# Anderson's bound from overlapping clusters, with boundary terms: the π electrons of the penta-2,4-dieniminium ion with its C4–C5–N–H13 dihedral at 0°

The penta-2,4-dieniminium ion (C₅H₈N⁺, SMILES C=C/C=C/C=[NH2+], with its heavy atoms numbered from the left), with its C4–C5–N–H13 dihedral at 0°. Bond lengths in Å: C1–C2 1.34; C3–C4 1.37; C4–C5 1.40; C5–N 1.30. We keep 6 electrons in 6 atom-centred combinations of RHF/6-31G orbitals, and freeze the other 38. They are 1 = p(C1), 2 = p(C2), 3 = p(C3), 4 = p(C4), 5 = p(C5), 6 = p(N). Only the Coulomb integrals (pp|qq) are kept, and the mean field of the others is included in h. Off-diagonal elements of h that are smaller than 40 millihartree are dropped.

H = Σ h_pq E_pq + ½ Σ (pq|rs) (E_pq E_rs − δ_qr E_ps), where E_pq = a†_p↑ a_q↑ + a†_p↓ a_q↓. It is defined by these rounded integrals, in units of 5 millihartree, with h_pq = h_qp and (pq|rs) = (qp|rs) = (rs|pq). Any others are zero.
h11 = −260, h22 = −311, h33 = −334, h44 = −352, h55 = −351, h66 = −374, h12 = −29, h23 = −27, h34 = −28, h45 = −28, h56 = −30
(11|11) = 123, (11|22) = 66, (11|33) = 41, (11|44) = 28, (11|55) = 21, (11|66) = 17, (22|22) = 126, (22|33) = 64, (22|44) = 41, (22|55) = 28, (22|66) = 21, (33|33) = 128, (33|44) = 66, (33|55) = 41, (33|66) = 28, (44|44) = 125, (44|55) = 65, (44|66) = 42, (55|55) = 128, (55|66) = 69, (66|66) = 140

Proved bounds are rounded outwards, and the gaps between them come from the printed numbers. Means, estimates and other approximate numbers below are rounded one at a time, so a list of them can miss its exact total in the last digit, and one that shows as zero may just be small. The bounds and gains that are used to compare choices come from unrounded coefficients, so a proof with rounded ones can differ from them. Choices that are combined are tuned again together, so their gains do not simply add.

The aim is to bound the lowest energy E of 6 electrons from below. If H is a sum of terms H_c on small clusters, and each has the lowest level e_c, then every H_c − e_c is a sum of squares, and E ≥ Σ e_c. Let z1 = E_11 − 1 be the excess of electrons in orbital 1, S1 its spin, T12 = E_12 + E_21 a hop and P12 = (E_12² + E_21²)/2 a pair hop, and so on.

## A trial state

For an upper bound use a Gutzwiller state ψ. Start from the determinant with these molecular orbitals, given as unnormalized combinations of orbitals 1 to 6:
two electrons in each of (4, 1, −6, −3, 17, 50), (−11, 1, 35, 50, 23, −1) and (50, 42, 19, −1, −4, 0)
Expand it in occupations of the original orbitals, and multiply each term by g_p for every doubly occupied p, with g = (0.45, 0.9, 0.65, 0.7, 0.8, 0.55).
Summing exactly over its determinants gives ⟨z⟩ ≈ (−0.11, 0.01, −0.22, 0.10, −0.30, 0.52) and E ≤ −1484.37.

## Making H short-ranged

Choose a few clusters so that every hop and exchange integral lies in one, preferring those whose couplings are strong and share an orbital: A = {1, 2, 3, 4} and B = {3, 4, 5, 6}. We allow at most three clusters of four orbitals, and stop sooner if an extra one would add little in that respect.
In terms of the z, H has the constant −1344, the linear terms −25.5 z1 − 28 z2 − 30 z3 − 47.5 z4 − 63 z5 − 127 z6, and the repulsion ½ Σ J_pq z_p z_q, with J_pq = (pp|qq). The repulsion reaches beyond the clusters, so split it into a part that fits inside them and a long-ranged part W(z) that is a sum of squares when the charges add up to zero. The more is kept inside, the less is lost with W. Tuned numerically for clusters that share each term equally, and rounded, the part inside is
55.4 z1² + 51.5 z2² + 17 z3² + 19.8 z4² + 47.4 z5² + 59 z6² + 50 z1 z2 − 10.9 z1 z3 − 19.2 z1 z4 + 5.6 z2 z3 − 13.1 z2 z4 − 23.6 z3 z4 − 22.5 z3 z5 − 28.9 z3 z6 + 5.8 z4 z5 − 10.2 z4 z6 + 43 z5 z6
Exact elimination shows that the rest, W, is nonnegative for charges that add up to zero. So W(z − m) ≥ 0 for m = (−0.1, 0, −0.2, 0.1, −0.3, 0.5), which is near ⟨z⟩ and has the same sum as z. Dropping that square leaves W(z) − W(z − m), which has at most a constant and terms that are linear in z. Since Σ z = 0, we can also take a tuned chemical potential μ = −58.1 from every linear term and put it in the constant, which matters because the number of electrons in a cluster is not fixed. Then
H ≥ −1344.22 + 27.92 z1 + 24.33 z2 + 22.47 z3 + 4.84 z4 − 10.74 z5 − 73.56 z6 + 55.4 z1² + 51.5 z2² + 17 z3² + 19.8 z4² + 47.4 z5² + 59 z6² + 50 z1 z2 − 10.9 z1 z3 − 19.2 z1 z4 + 5.6 z2 z3 − 13.1 z2 z4 − 23.6 z3 z4 − 22.5 z3 z5 − 28.9 z3 z6 + 5.8 z4 z5 − 10.2 z4 z6 + 43 z5 z6 − 29 T12 − 27 T23 − 28 T34 − 28 T45 − 30 T56

## Equal shares

Divide each term about equally among the clusters that contain it:
HA = 27.92 z1 + 24.33 z2 + 11.2 z3 + 2.4 z4 + 55.4 z1² + 51.5 z2² + 8.5 z3² + 9.9 z4² + 50 z1 z2 − 29 T12 − 10.9 z1 z3 − 19.2 z1 z4 + 5.6 z2 z3 − 27 T23 − 13.1 z2 z4 − 11.8 z3 z4 − 14 T34
HB = 11.27 z3 + 2.44 z4 − 10.74 z5 − 73.56 z6 + 8.5 z3² + 9.9 z4² + 47.4 z5² + 59 z6² − 11.8 z3 z4 − 14 T34 − 22.5 z3 z5 − 28.9 z3 z6 + 5.8 z4 z5 − 28 T45 − 10.2 z4 z6 + 43 z5 z6 − 30 T56

| cluster | lowest level, rounded down, with its three best numbers of electrons |
| --- | --- |
| A | −64.64 with 2 (singlet); −64.65 with 3 (doublet); −64.67 with 4 (singlet) |
| B | −80.64 with 4 (singlet); −80.63 with 5 (doublet); −80.64 with 6 (singlet) |

So E ≥ −1344.22 − 64.67 − 80.64 = −1489.53.

## Where the clusters disagree

The bound can be low because we dropped a square, or because the separate ground states of the clusters fail to fit together into one state of all the electrons. To fit, they must at least agree about the orbitals that they share. We compare seven types of operator on those orbitals: charges, squared charges, products of charges, hops, spin couplings, pair hops and hops times charges, by which we mean (z_p + z_q) T_pq. Here are the means in those ground states, for up to three operators of each type, on which they differ most.

| operator | in each cluster | in ψ |
| --- | --- | --- |
| z3 | −0.06 in A, 0.95 in B | −0.22 |
| z4 | 0.13 in A, 0.36 in B | 0.10 |
| z3² | 0.34 in A, 0.95 in B | 0.40 |
| z4² | 0.26 in A, 0.45 in B | 0.38 |
| z3 z4 | −0.23 in A, 0.32 in B | −0.23 |
| T34 | 1.54 in A, 0.36 in B | 1.52 |
| S3·S4 | −0.43 in A, 0.00 in B | −0.33 |
| P34 | 0.20 in A, 0.00 in B | 0.20 |
| (z3 + z4) T34 | 0.07 in A, 0.32 in B | −0.10 |

Adding x times an operator to one cluster and taking it from another leaves the sum unchanged. To first order it raises the bound by x times the difference of the means, so it should be added where its mean is larger. But that holds only until another level of a cluster becomes its lowest, which can be almost at once, as tuning μ tends to leave two levels nearly tied. So the means are only a guide. Even operators that aren't in H can be moved.

Here is the bound when some types of operator may be moved in the best way, with μ and the split of the repulsion tuned again each time (computed, not proved). With exactly equal shares it is about −1489.42, and all the types together would give about −1487.66. To find which of them matter, add them one at a time, best first. Stop at four, or once all the rest would gain less than 1 millihartree or 8% of the remaining gap to the upper bound. Besides rounding, two things can make a proof fall short of these bounds: its tuning favours small coefficients, and leaves W a safety margin.

Alone: charges, −1489.24; squared charges, −1488.81; products of charges, −1489.24; hops, −1489.37; spin couplings, −1489.42; pair hops, −1489.42; hops times charges, −1489.42. Take the squared charges.

Adding next: charges, −1488.33; products of charges, −1488.72; hops, −1488.81; spin couplings, −1488.81; pair hops, −1488.72; hops times charges, −1488.19. Take the hops times charges.

Adding next: charges, −1487.71; products of charges, −1488.19; hops, −1488.16; spin couplings, −1488.12; pair hops, −1488.08. Take the charges.

## A second bound

Tuned again for that choice, and rounded, the part inside is
50 z1² + 46.1 z2² + 15.8 z3² + 15.3 z4² + 52.8 z5² + 64.4 z6² + 39.2 z1 z2 − 17.5 z1 z3 − 29.5 z1 z4 − 0.9 z2 z3 − 23 z2 z4 − 29.2 z3 z4 − 18.2 z3 z5 − 24.7 z3 z6 + 6.7 z4 z5 − 9.7 z4 z6 + 53.8 z5 z6
Exact elimination shows that the new W is also nonnegative for charges that add up to zero. With the same m, and μ = −56.7,
H ≥ −1344.232 + 25.15 z1 + 21.54 z2 + 19.68 z3 + 2.21 z4 − 13.53 z5 − 76.33 z6 + 50 z1² + 46.1 z2² + 15.8 z3² + 15.3 z4² + 52.8 z5² + 64.4 z6² + 39.2 z1 z2 − 17.5 z1 z3 − 29.5 z1 z4 − 0.9 z2 z3 − 23 z2 z4 − 29.2 z3 z4 − 18.2 z3 z5 − 24.7 z3 z6 + 6.7 z4 z5 − 9.7 z4 z6 + 53.8 z5 z6 − 29 T12 − 27 T23 − 28 T34 − 28 T45 − 30 T56

Letting the squared charges, hops times charges and charges move, and rounding, gives
HA = 25.15 z1 + 21.54 z2 + 3.9 z3 − 11.3 z4 + 50 z1² + 46.1 z2² + 17.8 z3² − 2.8 z4² + 39.2 z1 z2 − 29 T12 − 17.5 z1 z3 − 29.5 z1 z4 − 0.9 z2 z3 − 27 T23 − 23 z2 z4 − 14.6 z3 z4 − 14 T34 + 10.7(z3 + z4) T34
HB = 15.78 z3 + 13.51 z4 − 13.53 z5 − 76.33 z6 − 2 z3² + 18.1 z4² + 52.8 z5² + 64.4 z6² − 14.6 z3 z4 − 14 T34 − 10.7(z3 + z4) T34 − 18.2 z3 z5 − 24.7 z3 z6 + 6.7 z4 z5 − 28 T45 − 9.7 z4 z6 + 53.8 z5 z6 − 30 T56

| cluster | lowest level, rounded down, with its three best numbers of electrons |
| --- | --- |
| A | −64.81 with 2 (singlet); −64.85 with 3 (doublet); −64.84 with 4 (singlet) |
| B | −78.77 with 3 (doublet); −78.77 with 4 (singlet); −78.78 with 5 (doublet) |

So E ≥ −1344.232 − 64.85 − 78.78 = −1487.862.

The lower bound is at most 3.50 below the upper bound. Evaluating each nonnegative part in ψ shows where that slack lies.

| part | slack |
| --- | --- |
| the dropped square W(z − m) | 0.95 |
| cluster A, above its lowest level | 1.39 |
| cluster B, above its lowest level | 1.15 |
| rounding of the total and of the rows above | 0.01 |

## Result

So, rounding outwards, −1487.87 ≤ E ≤ −1484.37 is proved for this Hamiltonian. The window is 3.50 wide (about 18 millihartree). Diagonalizing in floating point gives E ≈ −1485.91, which isn't part of the proof.

# The same method for 6 electrons in 6 orbitals of the penta-2,4-dieniminium ion with its C4–C5–N–H13 dihedral at 70°

The penta-2,4-dieniminium ion (C₅H₈N⁺, SMILES C=C/C=C/C=[NH2+], with its heavy atoms numbered from the left), turned about its C5–N bond so that the dihedral C4–C5–N–H13 is 70° (from 0°). Bond lengths in Å: C1–C2 1.34; C3–C4 1.37; C4–C5 1.40. We keep 6 electrons in 6 atom-centred combinations of RHF/6-31G orbitals, and freeze the other 38. They are 1 = p(C1), 2 = p(C2), 3 = p(C3), 4 = p(C4), 5 = p(C5), 6 = p(N). Only the Coulomb integrals (pp|qq) are kept, and the mean field of the others is included in h. Off-diagonal elements of h that are smaller than 40 millihartree are dropped.

H = Σ h_pq E_pq + ½ Σ (pq|rs) (E_pq E_rs − δ_qr E_ps), where E_pq = a†_p↑ a_q↑ + a†_p↓ a_q↓. It is defined by these rounded integrals, in units of 5 millihartree, with h_pq = h_qp and (pq|rs) = (qp|rs) = (rs|pq). Any others are zero.
h11 = −257, h22 = −308, h33 = −329, h44 = −347, h55 = −345, h66 = −383, h12 = −29, h23 = −27, h34 = −29, h45 = −29, h56 = −12
(11|11) = 123, (11|22) = 66, (11|33) = 41, (11|44) = 28, (11|55) = 21, (11|66) = 18, (22|22) = 126, (22|33) = 64, (22|44) = 41, (22|55) = 27, (22|66) = 22, (33|33) = 128, (33|44) = 65, (33|55) = 41, (33|66) = 29, (44|44) = 124, (44|55) = 65, (44|66) = 43, (55|55) = 124, (55|66) = 69, (66|66) = 131

The aim is to bound the lowest energy E of 6 electrons from below.

## A trial state

For an upper bound use a Gutzwiller state ψ. Start from the determinant with these molecular orbitals, given as unnormalized combinations of orbitals 1 to 6:
two electrons in each of (2, 1, −3, −2, 8, 50), (−9, 1, 32, 50, 35, −1) and (50, 48, 24, −1, −7, 0)
Expand it in occupations of the original orbitals, and multiply each term by g_p for every doubly occupied p, with g = (0.45, 0.85, 0.65, 0.8, 0.6, 0.7).
Summing exactly over its determinants gives ⟨z⟩ ≈ (−0.21, 0.00, −0.36, 0.05, −0.40, 0.91) and E ≤ −1465.69.

## Making H short-ranged

Choose a few clusters so that every hop and exchange integral lies in one, preferring those whose couplings are strong and share an orbital: A = {1, 2, 3, 4}, B = {2, 3, 4, 5} and C = {3, 4, 5, 6}. We allow at most three clusters of four orbitals, and stop sooner if an extra one would add little in that respect.
In terms of the z, H has the constant −1329, the linear terms −21.5 z1 − 25 z2 − 25 z3 − 43 z4 − 60 z5 − 136.5 z6, and the repulsion ½ Σ J_pq z_p z_q, with J_pq = (pp|qq). The repulsion reaches beyond the clusters, so split it into a part that fits inside them and a long-ranged part W(z) that is a sum of squares when the charges add up to zero. Tuned numerically for clusters that share each term equally, and rounded, the part inside is
40 z1² + 27.2 z2² + 41.9 z3² + 42.9 z4² + 21.8 z5² + 26.4 z6² + 9.3 z1 z2 + 3.1 z1 z3 + 6.7 z1 z4 + 15.9 z2 z3 + 12.5 z2 z4 + 1.8 z2 z5 + 27.9 z3 z4 − 5.3 z3 z5 − 15 z3 z6 + 9.8 z4 z5 − 10.5 z4 z6 − 10.2 z5 z6
Exact elimination shows that the rest, W, is nonnegative for charges that add up to zero. So W(z − m) ≥ 0 for m = (−0.2, 0, −0.4, 0.1, −0.4, 0.9), which is near ⟨z⟩ and has the same sum as z. Dropping that square leaves W(z) − W(z − m), which has at most a constant and terms that are linear in z. Since Σ z = 0, we can also take a tuned chemical potential μ = −68.2 from every linear term and put it in the constant, which matters because the number of electrons in a cluster is not fixed. Then
H ≥ −1336.915 + 32.87 z1 + 25.19 z2 + 42.73 z3 + 35.99 z4 + 30.12 z5 − 45.45 z6 + 40 z1² + 27.2 z2² + 41.9 z3² + 42.9 z4² + 21.8 z5² + 26.4 z6² + 9.3 z1 z2 + 3.1 z1 z3 + 6.7 z1 z4 + 15.9 z2 z3 + 12.5 z2 z4 + 1.8 z2 z5 + 27.9 z3 z4 − 5.3 z3 z5 − 15 z3 z6 + 9.8 z4 z5 − 10.5 z4 z6 − 10.2 z5 z6 − 29 T12 − 27 T23 − 29 T34 − 29 T45 − 12 T56

## Equal shares

Divide each term about equally among the clusters that contain it:
HA = 32.87 z1 + 12.6 z2 + 14.2 z3 + 12 z4 + 40 z1² + 13.6 z2² + 14 z3² + 14.3 z4² + 9.3 z1 z2 − 29 T12 + 3.1 z1 z3 + 6.7 z1 z4 + 8 z2 z3 − 13.5 T23 + 6.3 z2 z4 + 9.3 z3 z4 − 9.7 T34
HB = 12.59 z2 + 14.2 z3 + 12 z4 + 15.1 z5 + 13.6 z2² + 14 z3² + 14.3 z4² + 10.9 z5² + 7.9 z2 z3 − 13.5 T23 + 6.2 z2 z4 + 1.8 z2 z5 + 9.3 z3 z4 − 9.7 T34 − 2.6 z3 z5 + 4.9 z4 z5 − 14.5 T45
HC = 14.33 z3 + 11.99 z4 + 15.02 z5 − 45.45 z6 + 13.9 z3² + 14.3 z4² + 10.9 z5² + 26.4 z6² + 9.3 z3 z4 − 9.6 T34 − 2.7 z3 z5 − 15 z3 z6 + 4.9 z4 z5 − 14.5 T45 − 10.5 z4 z6 − 10.2 z5 z6 − 12 T56

| cluster | lowest level, rounded down, with its three best numbers of electrons |
| --- | --- |
| A | −42.52 with 2 (singlet); −57.91 with 3 (doublet); −57.98 with 4 (singlet) |
| B | −34.45 with 2 (singlet); −42.49 with 3 (doublet); −42.48 with 4 (singlet) |
| C | −36.01 with 3 (doublet); −46.54 with 4 (singlet); −46.56 with 5 (doublet) |

So E ≥ −1336.915 − 57.98 − 42.49 − 46.56 = −1483.945.

## Where the clusters disagree

The bound can be low because we dropped a square, or because the separate ground states of the clusters fail to fit together into one state of all the electrons. Here are the means in those ground states, for up to three operators of each type, on which they differ most.

| operator | in each cluster | in ψ |
| --- | --- | --- |
| z2 | 0.14 in A, −0.23 in B | 0.00 |
| z3 | −0.05 in A, −0.28 in B, 0.05 in C | −0.36 |
| z5 | −0.44 in B, −0.07 in C | −0.40 |
| z3² | 0.32 in A, 0.46 in B, 0.14 in C | 0.48 |
| z4² | 0.30 in A, 0.42 in B, 0.38 in C | 0.40 |
| z5² | 0.50 in B, 0.34 in C | 0.49 |
| z2 z3 | −0.07 in A, −0.14 in B | −0.09 |
| T23 | 0.63 in A, 1.31 in B | 0.90 |
| S2·S3 | −0.06 in A, −0.20 in B | −0.09 |
| P23 | 0.05 in A, 0.14 in B | 0.07 |
| (z2 + z3) T23 | 0.03 in A, −0.49 in B | −0.26 |
| T24 | −0.13 in A, 0.41 in B | −0.08 |
| z3 z4 | −0.27 in A, −0.14 in B, −0.10 in C | −0.18 |
| T34 | 1.71 in A, 1.03 in B, 0.90 in C | 1.26 |
| S3·S4 | −0.48 in A, −0.12 in B, −0.16 in C | −0.20 |
| P34 | 0.26 in A, 0.08 in B, 0.09 in C | 0.14 |
| z3 z5 | 0.09 in B, −0.04 in C | 0.09 |
| (z3 + z5) T35 | −0.18 in B, 0.30 in C | −0.36 |
| S4·S5 | −0.21 in B, −0.37 in C | −0.24 |
| P45 | 0.15 in B, 0.25 in C | 0.16 |
| (z4 + z5) T45 | −0.46 in B, 0.00 in C | −0.29 |

Here is the bound when some types of operator may be moved in the best way, with μ and the split of the repulsion tuned again each time (computed, not proved). With exactly equal shares it is about −1483.83, and all the types together would give about −1467.62.

Alone: charges, −1479.70; squared charges, −1482.47; products of charges, −1482.16; hops, −1478.59; spin couplings, −1478.70; pair hops, −1481.61; hops times charges, −1482.83. Take the hops.

Adding next: charges, −1474.95; squared charges, −1473.27; products of charges, −1477.21; spin couplings, −1477.39; pair hops, −1478.27; hops times charges, −1477.51. Take the squared charges.

Adding next: charges, −1468.55; products of charges, −1471.72; spin couplings, −1472.25; pair hops, −1472.40; hops times charges, −1470.98. Take the charges.

Adding next: products of charges, −1468.01; spin couplings, −1468.30; pair hops, −1468.29; hops times charges, −1468.22. Take the products of charges.

## A second bound

Tuned again for that choice, and rounded, the part inside is
55.8 z1² + 53.3 z2² + 27.1 z3² + 26.4 z4² + 46.6 z5² + 53.1 z6² + 50.7 z1 z2 − 1.5 z1 z3 − 13.2 z1 z4 + 17.5 z2 z3 − 4.2 z2 z4 + 2 z2 z5 − 7.4 z3 z4 − 11.2 z3 z5 − 20.2 z3 z6 + 14.1 z4 z5 − 4.9 z4 z6 + 41.3 z5 z6
Exact elimination shows that the new W is also nonnegative for charges that add up to zero. With the same m, and μ = −69.7,
H ≥ −1329.059 + 40.84 z1 + 37.36 z2 + 37.32 z3 + 19.37 z4 + 2.32 z5 − 74.05 z6 + 55.8 z1² + 53.3 z2² + 27.1 z3² + 26.4 z4² + 46.6 z5² + 53.1 z6² + 50.7 z1 z2 − 1.5 z1 z3 − 13.2 z1 z4 + 17.5 z2 z3 − 4.2 z2 z4 + 2 z2 z5 − 7.4 z3 z4 − 11.2 z3 z5 − 20.2 z3 z6 + 14.1 z4 z5 − 4.9 z4 z6 + 41.3 z5 z6 − 29 T12 − 27 T23 − 29 T34 − 29 T45 − 12 T56

Letting the hops, squared charges, charges and products of charges move, and rounding, gives
HA = 40.84 z1 + 36.3 z2 + 24.5 z3 + 2.5 z4 + 55.8 z1² + 52.3 z2² + 23.5 z3² + 2.3 z4² + 50.7 z1 z2 − 29 T12 − 1.5 z1 z3 − 13.2 z1 z4 + 15.5 z2 z3 − 26.8 T23 − 6.2 z2 z4 − 4.6 z3 z4 − 15 T34
HB = 1.06 z2 + 1.1 z3 + 0.9 z4 + z5 + z2² + 1.3 z3² + 1.3 z4² + 1.3 z5² + 2 z2 z3 − 0.2 T23 + 2 z2 z4 + 2 z2 z5 + 1.9 z3 z4 − 0.3 T34 + 1.8 z3 z5 − 0.2 T35 + 2.3 z4 z5 − 0.1 T45
HC = 11.72 z3 + 15.97 z4 + 1.32 z5 − 74.05 z6 + 2.3 z3² + 22.8 z4² + 45.3 z5² + 53.1 z6² − 4.7 z3 z4 − 13.7 T34 − 13 z3 z5 + 0.2 T35 − 20.2 z3 z6 + 11.8 z4 z5 − 28.9 T45 − 4.9 z4 z6 + 41.3 z5 z6 − 12 T56

| cluster | lowest level, rounded down, with its three best numbers of electrons |
| --- | --- |
| A | −69.1 with 2 (singlet); −69.12 with 3 (doublet); −69.13 with 4 (singlet) |
| B | −0.57 with 3 (doublet); −0.59 with 4 (singlet); 1.49 with 5 (doublet) |
| C | −69.41 with 4 (singlet); −69.31 with 5 (doublet); −69.28 with 6 (singlet) |

So E ≥ −1329.059 − 69.13 − 0.59 − 69.41 = −1468.189.

The lower bound is at most 2.50 below the upper bound.

| part | slack |
| --- | --- |
| the dropped square W(z − m) | 0.09 |
| cluster A, above its lowest level | 1.11 |
| cluster B, above its lowest level | 0.23 |
| cluster C, above its lowest level | 1.06 |
| rounding of the total and of the rows above | 0.01 |

## Result

So, rounding outwards, −1468.19 ≤ E ≤ −1465.69 is proved for this Hamiltonian. The window is 2.50 wide (about 13 millihartree). Diagonalizing in floating point gives E ≈ −1466.86, which isn't part of the proof.

# The same method for 7 electrons in 5 orbitals of the ketenyl radical

The ketenyl radical (C₂HO, SMILES [CH]=C=O, with its heavy atoms numbered from the left). It lies along z. Bond lengths in Å: C1–C2 1.25; C2–O 1.18. We keep 7 electrons in 5 atom-centred combinations of ROHF/cc-pVDZ orbitals of the doublet, and freeze the other 14. They are 1 = sp(O), 2 = py(C2), 3 = py(O), 4 = px(O), 5 = py(C1). Only the Coulomb integrals (pp|qq) and the larger exchange integrals (pq|pq) are kept, and the mean field of the others is included in h.

H = Σ h_pq E_pq + ½ Σ (pq|rs) (E_pq E_rs − δ_qr E_ps), where E_pq = a†_p↑ a_q↑ + a†_p↓ a_q↓. It is defined by these rounded integrals, in units of 5 millihartree, with h_pq = h_qp and (pq|rs) = (qp|rs) = (rs|pq). Any others are zero.
h11 = −888, h22 = −523, h33 = −824, h44 = −798, h55 = −341, h23 = −38, h25 = −36, h35 = 10
(11|11) = 177, (11|22) = 67, (11|33) = 149, (11|44) = 135, (11|55) = 38, (22|22) = 133, (22|33) = 78, (22|44) = 80, (22|55) = 71, (33|33) = 163, (33|44) = 136, (33|55) = 43, (44|44) = 140, (44|55) = 45, (55|55) = 121
(13|13) = 22, (14|14) = 18, (34|34) = 7

The aim is to bound the lowest energy E of 7 electrons from below.

## A trial state

For an upper bound use a Gutzwiller state ψ. Start from the determinant with these molecular orbitals, given as unnormalized combinations of orbitals 1 to 5:
two electrons in each of (1, 0, 0, 0, 0), (0, 2, 4, 0, 1) and (0, 0, 0, 1, 0)
one up electron in (0, 9, −10, 0, 20)
Expand it in occupations of the original orbitals, and multiply each term by g_p for every doubly occupied p, with g = (1, 0.95, 0.5, 1, 0.5).
Summing exactly over its determinants gives ⟨z⟩ ≈ (1.00, −0.17, 0.37, 1.00, −0.19) and E ≤ −3127.32.

## Making H short-ranged

Choose a few clusters so that every hop and exchange integral lies in one, preferring those whose couplings are strong and share an orbital: A = {1, 2, 3}, B = {1, 3, 4}, C = {2, 3, 4} and D = {2, 3, 5}. We allow at most four clusters of three orbitals, and stop sooner if an extra one would add little in that respect.
In terms of the z, H has the constant −2555.5, the linear terms −430.5 z1 − 160.5 z2 − 351 z3 − 344.5 z4 − 83.5 z5, and the repulsion ½ Σ J_pq z_p z_q, with J_pq = (pp|qq) − ½ (pq|pq) for p ≠ q and J_pp = (pp|pp). An exchange integral also contributes (pq|pq)(P_pq − 2 S_p·S_q). The repulsion reaches beyond the clusters, so split it into a part that fits inside them and a long-ranged part W(z) that is a sum of squares when the charges add up to zero. Tuned numerically for clusters that share each term equally, and rounded, the part inside is
−4.4 z1² + 8.2 z2² + 11.9 z3² + 12.2 z4² + 73.2 z5² − 40.7 z1 z2 − 2.2 z1 z3 + 21.1 z1 z4 − 46.3 z2 z3 − 36 z2 z4 + 25.5 z2 z5 + 9.3 z3 z4 − 10.7 z3 z5
Exact elimination shows that the rest, W, is nonnegative for charges that add up to zero. So W(z − m) ≥ 0 for m = (1, −0.2, 0.4, 1, −0.2), which is near ⟨z⟩ and has the same sum as z. Dropping that square leaves W(z) − W(z − m), which has at most a constant and terms that are linear in z. Since Σ z = 2, we can also take a tuned chemical potential μ = −41.4 from every linear term and put it in the constant, which matters because the number of electrons in a cluster is not fixed. Then
H ≥ −2938.46 − 71.46 z1 + 121.9 z2 − 26.12 z3 − 65.52 z4 + 58.36 z5 − 4.4 z1² + 8.2 z2² + 11.9 z3² + 12.2 z4² + 73.2 z5² − 40.7 z1 z2 − 2.2 z1 z3 + 21.1 z1 z4 − 46.3 z2 z3 − 36 z2 z4 + 25.5 z2 z5 + 9.3 z3 z4 − 10.7 z3 z5 − 44 S1·S3 + 22 P13 − 36 S1·S4 + 18 P14 − 38 T23 − 36 T25 − 14 S3·S4 + 7 P34 + 10 T35

## Equal shares

Divide each term about equally among the clusters that contain it:
HA = −35.7 z1 + 40.6 z2 − 6.5 z3 − 2.2 z1² + 2.7 z2² + 3 z3² − 40.7 z1 z2 − 1.1 z1 z3 − 22 S1·S3 + 11 P13 − 15.4 z2 z3 − 12.7 T23
HB = −35.76 z1 − 6.5 z3 − 32.8 z4 − 2.2 z1² + 3 z3² + 6.1 z4² − 1.1 z1 z3 − 22 S1·S3 + 11 P13 + 21.1 z1 z4 − 36 S1·S4 + 18 P14 + 4.7 z3 z4 − 7 S3·S4 + 3.5 P34
HC = 40.6 z2 − 6.5 z3 − 32.72 z4 + 2.7 z2² + 3 z3² + 6.1 z4² − 15.4 z2 z3 − 12.7 T23 − 36 z2 z4 + 4.6 z3 z4 − 7 S3·S4 + 3.5 P34
HD = 40.7 z2 − 6.62 z3 + 58.36 z5 + 2.8 z2² + 2.9 z3² + 73.2 z5² − 15.5 z2 z3 − 12.6 T23 + 25.5 z2 z5 − 36 T25 − 10.7 z3 z5 + 10 T35

| cluster | lowest level, rounded down, with its three best numbers of electrons |
| --- | --- |
| A | −55.4 with 4 (singlet); −52.11 with 5 (doublet); −55.3 with 6 (singlet) |
| B | −43.52 with 4 (singlet); −43.56 with 5 (doublet); −43.46 with 6 (singlet) |
| C | −43.8 with 1 (doublet); −42.74 with 2 (triplet); −43.93 with 4 (singlet) |
| D | −61.4 with 1 (doublet); −59.75 with 2 (triplet); −61.49 with 4 (singlet) |

So E ≥ −2938.46 − 55.4 − 43.56 − 43.93 − 61.49 = −3142.84.

## Where the clusters disagree

The bound can be low because we dropped a square, or because the separate ground states of the clusters fail to fit together into one state of all the electrons. Here are the means in those ground states, for up to three operators of each type, on which they differ most.

| operator | in each cluster | in ψ |
| --- | --- | --- |
| z2 | −0.12 in A, −0.11 in C, 0.18 in D | −0.17 |
| z3 | 0.12 in A, 0.00 in B, 0.11 in C, 0.95 in D | 0.37 |
| z2² | 0.33 in A, 0.32 in C, 0.38 in D | 0.44 |
| z3² | 0.33 in A, 0.00 in B, 0.32 in C, 0.95 in D | 0.43 |
| z1 z3 | 0.12 in A, 0.00 in B | 0.37 |
| z2 z3 | −0.33 in A, −0.32 in C, 0.14 in D | −0.32 |
| T23 | 1.85 in A, 1.84 in C, 0.41 in D | 1.51 |
| S2·S3 | −0.50 in A, −0.51 in C, −0.01 in D | −0.30 |
| P23 | 0.31 in A, 0.31 in C, 0.01 in D | 0.19 |
| (z2 + z3) T23 | 0.00 in A, 0.00 in C, 0.31 in D | 0.20 |
| z3 z4 | 0.00 in B, 0.11 in C | 0.37 |

Here is the bound when some types of operator may be moved in the best way, with μ and the split of the repulsion tuned again each time (computed, not proved). With exactly equal shares it is about −3142.53, and all the types together would give about −3127.41.

Alone: charges, −3134.42; squared charges, −3138.35; products of charges, −3138.96; hops, −3132.88; spin couplings, −3131.47; pair hops, −3137.09; hops times charges, −3141.53. Take the spin couplings.

Adding next: charges, −3129.96; squared charges, −3130.34; products of charges, −3130.37; hops, −3130.50; pair hops, −3130.63; hops times charges, −3131.27. Take the charges.

Adding next: squared charges, −3127.42; products of charges, −3128.75; hops, −3128.19; pair hops, −3128.28; hops times charges, −3129.91. Take the squared charges.

## A second bound

Tuned again for that choice, and rounded, the part inside is
33.6 z1² + 4.1 z2² + 34.3 z3² + 23.3 z4² + 58.1 z5² − 31 z1 z2 + 54.5 z1 z3 + 30.2 z1 z4 − 31.5 z2 z3 − 25 z2 z4 + 6.4 z2 z5 + 42.4 z3 z4 − 6.5 z3 z5
Exact elimination shows that the new W is also nonnegative for charges that add up to zero. With the same m, and μ = −43.4,
H ≥ −2851.948 − 175.3 z1 + 91.82 z2 − 128.04 z3 − 105.86 z4 + 48.82 z5 + 33.6 z1² + 4.1 z2² + 34.3 z3² + 23.3 z4² + 58.1 z5² − 31 z1 z2 + 54.5 z1 z3 + 30.2 z1 z4 − 31.5 z2 z3 − 25 z2 z4 + 6.4 z2 z5 + 42.4 z3 z4 − 6.5 z3 z5 − 44 S1·S3 + 22 P13 − 36 S1·S4 + 18 P14 − 38 T23 − 36 T25 − 14 S3·S4 + 7 P34 + 10 T35

Letting the spin couplings, charges and squared charges move, and rounding, gives
HA = −87.6 z1 + 35.7 z2 − 42.5 z3 + 16.8 z1² + 3.5 z2² + 22.2 z3² − 31 z1 z2 + 27.3 z1 z3 − 22 S1·S3 + 11 P13 − 10.5 z2 z3 − 12.7 T23 − 20.3 S2·S3
HB = −87.7 z1 − 49.5 z3 − 57.6 z4 + 16.8 z1² + z3² + 6.2 z4² + 27.2 z1 z3 − 22 S1·S3 + 11 P13 + 30.2 z1 z4 − 36 S1·S4 + 18 P14 + 21.2 z3 z4 − 7 S3·S4 + 3.5 P34
HC = 29.6 z2 − 36 z3 − 48.26 z4 + 3.4 z2² + 22.1 z3² + 17.1 z4² − 10.5 z2 z3 − 12.7 T23 − 20.2 S2·S3 − 25 z2 z4 + 21.2 z3 z4 − 7 S3·S4 + 3.5 P34
HD = 26.52 z2 − 0.04 z3 + 48.82 z5 − 2.8 z2² − 11 z3² + 58.1 z5² − 10.5 z2 z3 − 12.6 T23 + 40.5 S2·S3 + 6.4 z2 z5 − 36 T25 − 6.5 z3 z5 + 10 T35

| cluster | lowest level, rounded down, with its three best numbers of electrons |
| --- | --- |
| A | −75.89 with 3 (doublet); −75.95 with 4 (singlet); −75.92 with 5 (doublet) |
| B | −92.02 with 4 (singlet); −92.2 with 5 (doublet); −92.2 with 6 (singlet) |
| C | −36.23 with 3 (doublet); −36.24 with 4 (singlet); −36.22 with 5 (doublet) |
| D | −71.42 with 1 (doublet); −71.31 with 3 (doublet); −71.35 with 4 (singlet) |

So E ≥ −2851.948 − 75.95 − 92.2 − 36.24 − 71.42 = −3127.758.

The lower bound is at most 0.44 below the upper bound.

| part | slack |
| --- | --- |
| the dropped square W(z − m) | 0.06 |
| cluster A, above its lowest level | 0.05 |
| cluster B, above its lowest level | 0.13 |
| cluster C, above its lowest level | 0.03 |
| cluster D, above its lowest level | 0.16 |
| rounding of the total and of the rows above | 0.01 |

## Result

So, rounding outwards, −3127.76 ≤ E ≤ −3127.32 is proved for this Hamiltonian. The window is 0.44 wide (about 2.2 millihartree). Diagonalizing in floating point gives E ≈ −3127.41, which isn't part of the proof.